Rydberg blockade on a 17-site patch of the Lieb lattice, at detuning Δ = −1

17 atoms sit on a square grid of spacing 1 (dots are empty):
  .  .  1  .  .  .
  .  .  2  .  3  .
  4  5  6  7  8  9
 10  . 11  . 12  .
  . 13 14 15 16  .
  .  . 17  .  .  .
A radius of 1.6 blockades 32 pairs. No such pair may be doubly excited. In units of half the Rabi frequency, H = −Σ σˣᵢ − Δk on the allowed configurations, where k counts excited atoms and Δ = −1. Bound the lowest energy E₀.

Bounds, including those on Hψ/ψ, ⟨k⟩ and the cliques' levels, are rounded outwards (lower ones down, upper ones up). Widths come from the printed bounds.

Keeping the blockade only inside the cliques {1,2}, {3,8,9}, {4,5,10}, {6,7,11}, {12,15,16}, {13,14,17} enlarges the space, which can only lower the energy. Each clique is then a superatom whose drive grows as √size, with lowest level −(−1 + √(1 + 4×3))/2 > −1.303 and −(−1 + √(1 + 4×2))/2 = −1, so E₀ ≥ −5×1.303 − 1 = −7.515.

Off-diagonal elements are ≤ 0, so E₀ ≥ min Hψ/ψ for any ψ > 0 (Barta). The N(k) configurations with k excitations leave at most F(k) atoms free to be excited. Take ψ = 0.44ᵏ. Then Hψ/ψ (last column) is lowest for an excited set that leaves the most free:
k | N | such a set | its free atoms | F | −k/0.44 + k − 0.44F ≥
0 | 1 | {} | {1…17} | 17 | −7.48
1 | 17 | {1} | {3…17} | 15 | −7.88
2 | 104 | {1,4} | {3,6,7,8,9,11…17} | 12 | −7.83
3 | 290 | {1,4,6} | {3,8,9,12…17} | 9 | −7.78
4 | 384 | {1,3,4,6} | {12…17} | 6 | −7.74
5 | 229 | {1,3,4,6,12} | {13,14,17} | 3 | −7.69
6 | 49 | {1,3,4,6,12,13} | {} | 0 | −7.64
So this ψ gives E₀ ≥ −7.88. From above, ψ = 0.4ᵏ weights the rows by N×0.16ᵏ ≈ 1, 2.72, 2.66, 1.19, 0.252, 0.0240, 0.000822. The unrounded weights give ⟨k⟩ ≥ 1.623, so E₀ ≤ −(−1 + 2/0.4)⟨k⟩ ≤ −6.49.

Now let ψ be any function of k. Barta gives E₀ ≥ −7.79 if every ratio r(k) = ψ(k+1)/ψ(k) has F(k)r(k) ≤ 7.79 + k − k/r(k−1). Rounding each down:
  r(0) = 7.79/17 → 0.4582
  r(1) = (7.79 + 1 − 1/0.4582)/15 → 0.4405
  r(2) = (7.79 + 2 − 2/0.4405)/12 → 0.4374
  r(3) = (7.79 + 3 − 3/0.4374)/9 → 0.4368
  r(4) = (7.79 + 4 − 4/0.4368)/6 → 0.4387
  r(5) = (7.79 + 5 − 5/0.4387)/3 → 0.4642
and finally 7.79 + 6 − 6/0.4642 ≈ 0.86 ≥ 0. This is a tridiagonal eigenproblem with squared off-diagonals (k+1)F(k) = 17, 30, 36, 36, 30, 18. Rayleigh's upper bound replaces F(k) by its mean (k+1)N(k+1)/N(k), giving 17, 2²×104/17 ≈ 24.5, 3²×290/104 ≈ 25.1, 4²×384/290 ≈ 21.2, 5²×229/384 ≈ 14.9, 6²×49/229 ≈ 7.70.

Barta's and Rayleigh's bounds, each optimized separately, with parameters counted after symmetry and widths relative to the 6.601 that driving provably gains:
  ψ(k), from the two tridiagonal eigenvalues (6 parameters): [−7.7875, −6.5017], 19%
  a factor per excited atom (17 parameters): [−7.4974, −6.5895], 14%
  × a function of k (22 parameters, 0.2 s): [−7.1097, −6.5916], 7.8%
  × a factor per free atom (35 parameters, 0.6 s): [−6.6520, −6.6007], 0.78%
  × pair factors at distance 2 in the blockade graph (75 parameters, 2 s): [−6.6340, −6.6007], 0.50%
  eigenvector (all 1074 configurations): [−6.6011, −6.6010]

Elsewhere ψ(k) gives [−3.78, −3.45] at Δ = −4, [−10.39, −8.51] at Δ = 0, [−18.00, −15.52] at Δ = 2 and [−120.90, −120.38] at Δ = 20. For large Δ the ends approach −6Δ − 18/Δ and −6Δ − 7.70/Δ.